A renormalized lower bound for the spin-1 Ising chain with single-ion anisotropy, a field along z and biquadratic exchange

Each site n ∈ ℤ has a spin Sₙ of length 1 (ħ = 1), and

H = Σₙ [−SˣₙSˣₙ₊₁ + 0.5 (Sᶻₙ)² − Sᶻₙ − 0.5 (Sₙ·Sₙ₊₁)²].

Bound the ground-state energy per site, e, by consistent marginals that a matrix-product tensor compresses.

Bounds are rounded outwards (lower ones down, upper ones up). Gaps come from the printed numbers.

Take the matrix-product state with A(+) = [[−23, −5], [−5, −5]], A(0) = [[25, −3], [−3, −1]] and A(−) = [[−7, 6], [6, 2]]. On the entries 11, 12, 22 of a symmetric M, its transfer map M → ΣAMAᵀ is [[1203, −4, 70], [−2, 146, 40], [70, 80, 30]], with leading eigenvalue 1207.16. Contracting with the fixed point [[0.944, 0.0003], [0.0003, 0.056]] (shown rounded) on both sides gives ⟨SˣₙSˣₙ₊₁⟩ = 0.77869, ⟨(Sᶻₙ)²⟩ = 0.48329, ⟨Sᶻₙ⟩ = 0.39539 and ⟨(Sₙ·Sₙ₊₁)²⟩ = 1.09508, so e ≤ −1.4799. Bond dimension χ = 16 gives e ≤ −1.480177. The best product state found has −1.470496, which puts the correlation energy at about 0.009681. Gaps to −1.480177, in brackets below, are fractions of that.

Minimizing the energy over density matrices of a window whose left and right marginals agree gives e ≥ −1.552 on 2 sites (742%), −1.4863 on 3 (63%), −1.4818 on 4 (17%) and −1.48051 on 5 (3.4%), the last in 2 s.

Beyond four sites, keep only ω = (1⊗W⊗1)ρ(1⊗W⊗1)ᵀ, of side 9χ², where W sends the inner spins to the product of their matrices: ++ → [[554, 140], [140, 50]], +0 → [[−560, 74], [−110, 20]], +− → [[131, −148], [5, −40]], 0+ → [[−560, −110], [74, 20]], 00 → [[634, −72], [−72, 10]], 0− → [[−193, 144], [15, −20]], −+ → [[131, 5], [−148, −40]], −0 → [[−193, 15], [144, −20]], −− → [[85, −30], [−30, 40]], and so on. If R and L multiply in one more spin's matrix on the right and on the left, the next length's ω′ ⪰ 0 has tr_right ω′ = (1⊗R)ω(1⊗R)ᵀ and tr_left ω′ = (L⊗1)ω(L⊗1)ᵀ. The state is also averaged over the rotation by π about z, which the four-site ρ must respect. The true state meets all these conditions whatever the tensor, so each entry below is a lower bound on e. A column ends when it stalls, closes the gap or grows costly.

sites | side of ρ | the tensor above | a χ = 3 tensor with energy −1.480165
6 | 729 | −1.48029 (1.2%), 0.3 s | −1.480272 (0.98%), 3 s
8 | 6561 | −1.480221 (0.45%), 0.5 s | −1.480192 (0.15%), 6 s
12 | 3¹² | −1.480217 (0.41%), 1 s | −1.480187 (0.10%), 13 s
16 | 3¹⁶ | −1.480217 (0.41%), 2 s | −1.480187 (0.10%), 19 s

Compression leaves a gap of 0.000010 at best in this table, 33 times smaller than the 0.000333 of five full sites. A random χ = 2 tensor gives −1.48037 (2.0%) on 12 sites. Altogether −1.480187 ≤ e ≤ −1.480177. The lower bound comes from the table's entry for 12 sites and χ = 3, and the upper from the state with χ = 16, by separate certificates that are not printed.

uncertified mean | optimum on 12 sites, χ = 3 | a trial state of large χ
SˣₙSˣₙ₊₁ | 0.7879 | 0.7880
(Sᶻₙ)² | 0.4846 | 0.4845
Sᶻₙ | 0.3901 | 0.3900
(Sₙ·Sₙ₊₁)² | 1.0890 | 1.0888